Quantum free energy of scalar vibrations on the triangle-centred kagome lattice with two types of bond at T = 1/8

The infinite triangle-centred kagome lattice has sites A to E in each cell (r₁,r₂). With a bare letter meaning cell 0, the bonds of type 1 are the translates of B–C, B–C(−1,0), B–E, B–E(0,−1), C–E and C–E(1,−1); those of type 2 are the translates of A–B, A–C(−1,0), A–E(0,−1), B–D, C–D and D–E. Each site has one displacement u, with mass 1 on A, D and 4 on B, C, E. Bonds have energy ½κ(u − u′)², with κ = 1 on type 1 and 2 on type 2. With ħ and Boltzmann's constant 1, bound W, the excess of the quantum over the classical free energy per mode.

Bounds are rounded outwards (lower ones down, upper ones up), and the gaps between them come from the printed numbers.

W is the mean of g = T ln(sinh y/y), y = 4√x, over the eigenvalues x = ω² of D, the matrix of force constants with each row divided by the mass of its site. As a sum of T ln(1 + x/ν²) over Matsubara frequencies ν, g(x) has derivatives of alternating sign. The absolute entries of D map the site weights (4, 1, 1, 4, 1) to (30, 7, 7, 30, 7), at most 15/2 times as much, so x ≤ 15/2.

Each of the two sites A and D has three springs of 2 to mass 4, so Dᵢᵢ = 6 and (D²)ᵢᵢ = 6² + 3×1 = 39.
Each of the three sites B, C and E has two springs of 2 to mass 1 and four springs of 1 to mass 4, so Dᵢᵢ = 2 and (D²)ᵢᵢ = 2² + 2×1 + 4×1/16 = 25/4.

For k = 0, 1, …, the moments mₖ = ⟨xᵏ⟩ begin 1, 18/5, 387/20, 1905/16, 245877/320, 6460203/1280, 85489371/2560, 227083965/1024. The means of (15/2 − x)xᵏ begin 39/10, 153/20, 417/16, 39873/320, 916107/1280, 5706837/1280.

A Gauss, Radau or Lobatto rule replaces the spectrum by a few weighted nodes with the same moments up to order K, fixing none, one or both ends of x's range as nodes. The others are the roots of a polynomial that is orthogonal under the weight which vanishes at those ends. The rule integrates a Hermite interpolant of g, whose remainder has one sign, so rules with a node at 0 give lower bounds and the others upper bounds.
K = 1: Lobatto gives (13/25) g(0) + (12/25) g(15/2), so W ≥ 0.472.
   Gauss gives g(18/5), so W ≤ 0.609.
K = 2: Radau gives (71/215) g(0) + (144/215) g(43/8), so W ≥ 0.531.
   Radau gives (169/240) g(51/26) + (71/240) g(15/2) ≈ 0.2804 + 0.2909, so W ≤ 0.572.
K = 3: Lobatto gives 0.2206 g(0) + 0.5486 g(695/204) + 0.2308 g(15/2) ≈ 0 + 0.3217 + 0.2270, so W ≥ 0.548.
   Gauss, from the roots of 852x² − 6587x + 7227, gives 0.5522 g(1.324) + 0.44775 g(6.4074) ≈ 0.1645 + 0.3983, so W ≤ 0.563.
K = 4: Radau, from the roots of 19272x² − 164358x + 246043, gives 0.1108 g(0) + 0.48575 g(1.9369) + 0.403425 g(6.59145) ≈ 0 + 0.19168 + 0.36546, so W ≥ 0.5571.
   Radau, from the roots of 15332x² − 101893x + 97408, gives 0.50076 g(1.1576) + 0.35986 g(5.488) + 0.13938 g(15/2) ≈ 0.1346 + 0.2897 + 0.1371, so W ≤ 0.5614.
K = 5: Lobatto, from the roots of 1558528x² − 12673148x + 17790387, gives 0.09782 g(0) + 0.48068 g(1.804) + 0.36537 g(6.327) + 0.056134 g(15/2) ≈ 0 + 0.1801 + 0.3224 + 0.0552, so W ≥ 0.5577.
   Gauss, from the roots of 2181392x³ − 21186760x² + 47820255x − 21911097, gives 0.2633 g(0.6153) + 0.3475 g(2.459) + 0.3892 g(6.638) ≈ 0.0428 + 0.1626 + 0.3542, so W ≤ 0.5596.

Gaps are relative to the last row's midpoint, W ≈ 0.559, and some odd K are skipped.
K | W ≥ | W ≤ | gap/W
6 | 0.55847 | 0.55925 | 0.14%
7 | 0.55881 | 0.55915 | 0.061%
8 | 0.55894 | 0.55910 | 0.029%
10 | 0.559000 | 0.559028 | 0.0050%
12 | 0.5590093 | 0.5590163 | 0.0013%
14 | 0.5590126 | 0.5590139 | 0.00023%
16 | 0.55901297 | 0.55901332 | 6.3×10⁻⁵%
These rules and 20 exact moments took 0.2 s. The Wigner–Kirkwood series begins 6/5 − 86/25 + 4064/189 − 1311344/7875 ≈ −147.3, with growing terms. At K = 8, knowing only x ≤ 15 gives W ≤ 0.55913, and having no ceiling W ≤ 0.55915, which multiply the gap by 1.2 and 1.3.

Doubling the mass of every E changes the moments to 1, 17/5, 183/10, 18001/160, 460931/640, …, and K = 16 then gives 0.52935029 ≤ W′ ≤ 0.52935065. The reduced isotopic partition-function ratio r per E has ln r = 5(W − W′)/T, so 1.186492 ≤ ln r ≤ 1.186522, where Bigeleisen and Mayer's first-order formula gives 2.67.